Casimir bounds for spins 1 on a polyhedron of 12 triangles and 8 quadrilaterals

All 16 sites have spin s = 1. H = Σ J Sᵢ·Sⱼ over 34 bonds:
J = 4 on 1–2, 1–4, 2–10, 3–12, 3–13, 4–6, 5–13, 5–15, 6–7, 7–8, 8–9, 9–11, 10–12, 11–16, 14–15, 14–16
J = 1 on the path 2–3–…–6, the path 9–10–…–14, 1–7, 1–9, 2–4, 6–15, 7–9, 8–15, 8–16, 12–14, 15–16
Bound E₀, the lowest of its 4.3×10⁷ energies, by splitting H into solvable pieces.

Bounds, including those in the coupled state's steps, are rounded outwards (lower ones down, upper ones up). Gaps, the slack and its shares come from the printed numbers.

If H is a sum of pieces, E₀ is at least the sum of their lowest eigenvalues. S(A) sums the spins on the sites A, so S(A)² = Σ s(s+1) + 2Σ Sᵢ·Sⱼ. Two such spins of sizes a and b, coupled to c (written a ⊗ b → c), have S(A)·S(B) = [c(c+1) − a(a+1) − b(b+1)]/2. Images are under the 4 symmetries generated by (1 8 14 3)(2 7 16 13)(4 9 15 12)(5 10 6 11).

Minimizing each bond, E₀ ≥ −16×4×1×(1 + 1) − 18×1×(1 + 1) = −164. That would need S₄·S(1,2,3,5,6) = −5×2 = −10, below its minimum −6.

A star is a site with some of its neighbours. A linear program shares the couplings among stars:
  S₄·S(1,2,3,6) ≥ −1×(4 + 1) = −5; likewise S₉·S(1,7,8,11), S₁₂·S(3,10,13,14) and S₁₅·S(5,8,14,16)
  0.5 S₅·S(4,6,13,15) ≥ −0.5×1×(4 + 1) = −2.5; likewise S₆·S(4,5,7,15), S₁₀·S(2,9,11,12) and S₁₁·S(9,10,12,16)
  S₁·S(2,4,7) ≥ −1×(3 + 1) = −4; likewise S₃·S(2,12,13), S₈·S(7,9,16) and S₁₄·S(13,15,16)
  0.5 S₄·S(1,5,6) ≥ −0.5×1×(3 + 1) = −2; likewise S₉·S(8,10,11), S₁₂·S(3,10,11) and S₁₅·S(5,6,14)
  3 S₂·S(1,10) ≥ −3×1×(2 + 1) = −9; likewise S₇·S(6,8), S₁₃·S(3,5) and S₁₆·S(11,14)
  1.5 S₄·S(1,6) ≥ −1.5×1×(2 + 1) = −4.5; likewise S₉·S(8,11), S₁₂·S(3,10) and S₁₅·S(5,14)
  0.5 S₅·S(13,15) ≥ −0.5×1×(2 + 1) = −1.5; likewise S₆·S(4,7), S₁₀·S(2,12) and S₁₁·S(9,16)
Pairs in several pieces get their full J: 3 + 1 = 4 on 1–2; 1.5 + 2×1 + 0.5 = 4 on 1–4; 3 + 2×0.5 = 4 on 2–10; 2×0.5 = 1 on 4–5, 5–6; 1.5 + 1 + 3×0.5 = 4 on 4–6 (and pairs equivalent by symmetry). So E₀ ≥ −4×5 − 4×2.5 − 4×4 − 4×2 − 4×9 − 4×4.5 − 4×1.5 = −114. No weights do better: ⟨Sᵢ·Sⱼ⟩ = −2 on 1–2, 4–6; −1 on 1–4, 1–7, 1–9, 2–4, 2–10, 4–5, 5–6 (and images) obeys all such inequalities at this energy. But it makes S(1,2,4)² = 6 + 2×(−2 − 2×1) = −2, below its minimum 0.

Adding triangles:
  S₄·S(1,3,5,6) ≥ −1×(4 + 1) = −5; likewise S₉·S(1,8,10,11), S₁₂·S(3,10,11,14) and S₁₅·S(5,6,8,14)
  S₁·S(2,4,7) ≥ −1×(3 + 1) = −4; likewise S₃·S(2,12,13), S₈·S(7,9,16) and S₁₄·S(13,15,16)
  0.5 S₅·S(6,13,15) ≥ −0.5×1×(3 + 1) = −2; likewise S₆·S(4,5,7), S₁₀·S(2,11,12) and S₁₁·S(9,10,16)
  0.5 S(1,2,4)² ≥ 0; likewise S(3,12,13)², S(7,8,9)² and S(14,15,16)²
  2 S₂·S(1,10) ≥ −2×1×(2 + 1) = −6; likewise S₇·S(6,8), S₁₃·S(3,5) and S₁₆·S(11,14)
  S₄·S(1,6) ≥ −1×(2 + 1) = −3; likewise S₉·S(8,11), S₁₂·S(3,10) and S₁₅·S(5,14)
  1.5 S₅·S(13,15) ≥ −1.5×1×(2 + 1) = −4.5; likewise S₆·S(4,7), S₁₀·S(2,12) and S₁₁·S(9,16)
Pairs in several pieces get their full J: 2 + 2×1 = 4 on 1–2; 4×1 = 4 on 1–4; 2 + 1.5 + 0.5 = 4 on 2–10; 1.5 + 2×1 + 0.5 = 4 on 4–6; 2×0.5 = 1 on 5–6 (and pairs equivalent by symmetry). Subtract the squares' s(s+1) terms, 6×2 = 12. So E₀ ≥ −4×5 − 4×4 − 4×2 − 4×6 − 4×3 − 4×4.5 − 12 = −110. Bicliques such as S(1,3)·S(2,4) gain nothing.

Any state's mean energy bounds E₀ from above. A collinear state with 2, 4, 7, 9, 12, 13, 15, 16 down frustrates 2–4, 5–6, 7–9, 10–11, 12–13, 15–16 and gives −16×4 − 12×1 + 6×1 = −70. In a coupled state Sᵢ acts as gᵢS(A) (projection theorem), with g = 1 at first. Joining A to B adds the energy K times the product S(A)·S(B), where K = Σ J gᵢgⱼ over the bonds between them:
  Align S(4,7) to 2: g = 1/2.
  Align S(8,14) to 2: g = 1/2.
  Align S(9,16) to 2: g = 1/2.
  S(4,7) with S₆, 2 ⊗ 1 → 1: product (2 − 6 − 2)/2 = −3, K = 2×4×(1/2) = 4, energy −12; g scales by (6 − 3)/2 = 3/2 and −1/2.
  S₂ with S(4,6,7), 1 ⊗ 1 → 2: product (6 − 2 − 2)/2 = 1, K = 1×(3/4) = 0.75, energy 0.75; g scales by 1/2 and 1/2.
  S₁ with S(2,4,6,7), 1 ⊗ 2 → 1: product (2 − 2 − 6)/2 = −3, K = 4×(1/2) + 4×(3/8) + 1×(3/8) = 3.875, energy −11.625; g scales by (2 − 3)/2 = −1/2 and 3/2.
  S(1,2,4,6,7) with S₁₂, 1 ⊗ 1 → 2: product (6 − 2 − 2)/2 = 1, K = 0, energy 0; g scales by 1/2 and 1/2.
  S(1,2,4,6,7,12) with S₁₀, 2 ⊗ 1 → 1: product (2 − 6 − 2)/2 = −3, K = 4×(3/8) + 4×(1/2) = 3.5, energy −10.5; g scales by (6 − 3)/2 = 3/2 and −1/2.
  S(1,2,4,6,7,10,12) with S₁₃, 1 ⊗ 1 → 2: product (6 − 2 − 2)/2 = 1, K = 1×(3/4) = 0.75, energy 0.75; g scales by 1/2 and 1/2.
  S(1,2,4,6,7,10,12,13) with S₃, 2 ⊗ 1 → 1: product (2 − 6 − 2)/2 = −3, K = 1×(9/32) + 1×(27/128) + 4×(3/8) + 4×(1/2) = 511/128, energy −1533/128; g scales by (6 − 3)/2 = 3/2 and −1/2.
  S(1,2,3,4,6,7,10,12,13) with S₁₅, 1 ⊗ 1 → 2: product (6 − 2 − 2)/2 = 1, K = 1×(−27/128) = −27/128, energy −27/128; g scales by 1/2 and 1/2.
  S(1,2,3,4,6,7,10,12,13,15) with S₅, 2 ⊗ 1 → 1: product (2 − 6 − 2)/2 = −3, K = 1×(81/512) + 1×(−27/256) + 4×(3/8) + 4×(1/2) = 1819/512, energy −5457/512; g scales by (6 − 3)/2 = 3/2 and −1/2.
  S(9,16) with S₁₁, 2 ⊗ 1 → 1: product (2 − 6 − 2)/2 = −3, K = 2×4×(1/2) = 4, energy −12; g scales by (6 − 3)/2 = 3/2 and −1/2.
  S(1…7,10,12,13,15) with S(8,14), 1 ⊗ 2 → 1: product (2 − 2 − 6)/2 = −3, K = 4×(243/1024)×(1/2) + 1×(27/64)×(1/2) + 1×(1/2)×(9/16) + 1×(1/2)×(3/4) + 4×(1/2)×(3/4) = 1455/512, energy −4365/512; g scales by (2 − 3)/2 = −1/2 and 3/2.
  S(1…8,10,12,13,14,15) with S(9,11,16), 1 ⊗ 1 → 0: product (0 − 2 − 2)/2 = −2, K > 4.911987, energy < −9.82397.
So E₀ ≤ −2×12 + 2×0.75 − 11.625 − 10.5 − 1533/128 − 27/128 − 5457/512 − 4365/512 − 9.82397 < −85.820, with S = 0.

method | certified E₀ | relative gap to −93.376
34 bonds | ≥ −164.000 | 76%
+ 236 stars | ≥ −114.000 | 22%
+ 12 triangles | ≥ −110.000 | 18%
+ 14 bicliques | ≥ −110.000 | 18%
+ mixtures of S(A)², S(B)², S(A)·S(B) on pairs, ≤ 6 connected sites, stars or bicliques (0.6 s) | ≥ −102.050 | 9.3%
SDP, ⟨O†O⟩ ≥ 0 for O linear in the spins (32 moments, <0.1 s) | ≥ −140.001 | 50%
SDP, O quadratic (1872 moments, 6 s) | ≥ −94.528 | 1.2%
collinear | ≤ −70.000 | 25%
coupled | ≤ −85.820 | 8.1%
matrix-product state (80 multiplets kept, S = 0, 2 s) | ≤ −93.376 | 0

Uncertified ⟨Sᵢ·Sⱼ⟩, averaged over images, in the matrix-product state (coupled state in brackets): −1.324 (−1.120) on 1–2, −1.341 (−1.125) on 1–4, −0.894 (−0.984) on 1–7, −0.787 (−0.637) on 1–9, 0.782 (0.560) on 2–4, −1.441 (−1.313) on 2–10, −0.701 (−0.277) on 4–5, −1.403 (−1.500) on 4–6, 0.586 (0.229) on 5–6. The last split's slack, −93.376 + 110 = 16.624, divides among its pieces by how far their means in that state (from unrounded correlations) exceed their minima:
piece | mean | minimum | share with images
0.5 S(1,2,4)² | 1.12 | 0 | 27%
0.5 S₅·S(6,13,15) | −1.13 | −2 | 21%
S₄·S(1,3,5,6) | −4.23 | −5 | 19%
2 S₂·S(1,10) | −5.53 | −6 | 11%
S₁·S(2,4,7) | −3.56 | −4 | 11%
S₄·S(1,6) | −2.74 | −3 | 6%
1.5 S₅·S(13,15) | −4.27 | −4.5 | 6%
Rounding makes the shares total 101%.